A dilute three-dimensional Bose gas with four repulsive steps

Spinless bosons fill space, with ħ = mass = 1 and a pair potential v(r) that is 100 up to r = 0.1, 25 up to r = 0.5, 9 up to r = 0.7, 4 up to r = 1 and 0 beyond. We bound the ground-state energy per particle, e, in the thermodynamic limit, at the densities n = 0.0002, n = 0.000005, n = 10⁻¹⁰ and n = 5×10⁻¹⁸.

Bounds on e are rounded outwards (lower ones down, upper ones up), and the gaps between them come from the printed numbers. Each k² is rounded down.

Solve ∇²f = vf outwards, with sinh(κr)/r and cosh(κr)/r, κ = √v: κ = 10 gives f′/f = 3.130 at r = 0.1, κ = 5 gives f′/f = 3.083 at r = 0.5, κ = 3 gives f′/f = 2.076 at r = 0.7 and κ = 2 gives f′/f = 1.359 at r = 1. Matching 1 − a/r gives the scattering length a = 1.359/2.359 = 0.5761. Energies marked * are in units of the dilute limit, 2πna. The mean field would give e* ≤ 4.508.

Dyson's lemma. If −∇²f + vf = k²f has f > 0 and f′ ≥ 0 up to R, then integrating along rays in the other particles' Voronoi cells gives H ≥ k²X/2, where X counts the particles with a neighbour within R. The others form a packing, so their share is at most √2/(nR³) (Hales), and e ≥ k²(1 − share)/2.

From above, take such an f with f′(b) just above 0, scaled to 1 from b on. Its product over pairs has e = (n/2)∫g(v − ½∇²ln f) (Jackson–Feenberg). The bracket is nonnegative, and as f ≤ 1 the pair distribution obeys g ≤ f²/(1 − h)², with h = n∫(1 − f²). So e ≤ e₂/(1 − h)², where e₂ = (n/2)∫(f′² + vf²).

Quantity | n = 0.0002 | n = 0.000005 | n = 10⁻¹⁰ | n = 5×10⁻¹⁸
na³ | 0.0000382 | 9.56×10⁻⁷ | 1.91×10⁻¹¹ | 9.56×10⁻¹⁹
R | 24 | 85 | 3200 | 880000
k² | 0.00013 | 0.00000284 | 5.27×10⁻¹¹ | 2.53×10⁻¹⁸
packed share | 0.512 | 0.4606 | 0.432 | 0.415
e* ≥ | 0.0438 | 0.0423 | 0.0413 | 0.0408
b | 8 | 30 | 1000 | 300000
h | 0.0192 | 0.00658 | 0.000145 | 6.52×10⁻⁷
e₂* | 1.0933 | 1.0235 | 1.0007 | 1.0000
e* ≤ | 1.1366 | 1.0372 | 1.0010 | 1.0001

Cells (Lieb–Yngvason). In Neumann cells of side ℓ, keep a share η of the kinetic energy, with gap Δ = ηπ²/(2ℓ²), and turn the rest into UX, with U = (1 − η)k²/2. In the constant state |0⟩ of p particles, let q be the chance that a pair is within R, and q₀ ≤ 1 its value without walls. Then ⟨X⟩ ≥ x = p(q/q₀)(1 − (1 − q₀)^(p−1)), and counting pairs gives ⟨X²⟩/⟨X⟩ ≤ w = min(p, p(p − 1)q[2 + (p − 2)(4q₀ + (p − 3)q)]/x). Since X ≥ X|0⟩⟨0|X/⟨X⟩, the cell's energy Eₚ is at least the smaller root of E² − (Δ + Uw)E + ΔUx, and E₁ = 0. If Eₚ ≥ μp − c up to a p at which Eₚ ≥ μp, superadditivity extends that to all p, and e ≥ μ − c/(nℓ³). The tables show a few p, and their x, w and Eₚ* use unrounded inputs.

n = 0.0002: ℓ = 22, R = 9, k² = 0.00267 and η = 0.39 give Δ* = 5.49, U* = 1.12 and q = 0.1723. Take μ* = 0.2873.
p | 2 | 4 | 6
x | 0.3447 | 1.532 | 2.940
w | 2.000 | 4.000 | 6.000
Eₚ* | 0.2856 | 1.060 | 1.728
Eₚ* − μ*p | −0.289 | −0.0892 | 0.0042
The worst of all p ≤ 6 is p = 2, so e* ≥ 0.2873 − 0.289/2.1296, which certifies 0.151.

n = 0.000005: ℓ = 84, R = 27, k² = 0.0000912 and η = 0.32 give Δ* = 12.4, U* = 1.71 and q = 0.09411. Take μ* = 0.4188.
p | 2 | 6 | 10
x | 0.1882 | 2.140 | 5.008
w | 2.000 | 6.000 | 10.00
Eₚ* | 0.2567 | 2.219 | 4.193
Eₚ* − μ*p | −0.5809 | −0.2938 | 0.005
The worst of all p ≤ 10 is p = 2, so e* ≥ 0.4188 − 0.5809/2.96352, which certifies 0.222.

n = 10⁻¹⁰: ℓ = 4700, R = 680, k² = 5.5×10⁻⁹ and η = 0.15 give Δ* = 92.6, U* = 6.46 and q = 0.01072. Take μ* = 1.042.
p | 2 | 5 | 10 | 20 | 30
x | 0.02144 | 0.2104 | 0.9173 | 3.641 | 7.845
w | 2.000 | 2.259 | 3.162 | 6.931 | 13.70
Eₚ* | 0.1217 | 1.187 | 5.082 | 18.28 | 31.32
Eₚ* − μ*p | −1.9623 | −4.023 | −5.338 | −2.56 | 0.06
The worst of all p ≤ 30 is p = 10, so e* ≥ 1.042 − 5.338/10.3823, which certifies 0.527.

n = 5×10⁻¹⁸: ℓ = 2.6×10⁶, R = 120000, k² = 10⁻¹⁵ and η = 0.039 give Δ* = 1570, U* = 26.5 and q = 0.0003908. Take μ* = 1.696.
p | 2 | 44 | 88 | 220 | 352
x | 0.0007815 | 0.7330 | 2.939 | 18.01 | 44.96
w | 2.000 | 2.766 | 5.087 | 21.79 | 54.02
Eₚ* | 0.02007 | 18.81 | 75.18 | 439.1 | 884.6
Eₚ* − μ*p | −3.37193 | −55.814 | −74.068 | 65.98 | 287.608
The worst of all p ≤ 352 is p = 88, so e* ≥ 1.696 − 74.068/87.88, which certifies 0.853.

Result | n = 0.0002 | n = 0.000005 | n = 10⁻¹⁰ | n = 5×10⁻¹⁸
e* ≥, cells reoptimized for Temple's Ux(Δ − Uw)/(Δ − Ux) | 0.121 | 0.189 | 0.511 | 0.851
best gap/upper bound | 87% | 79% | 47% | 15%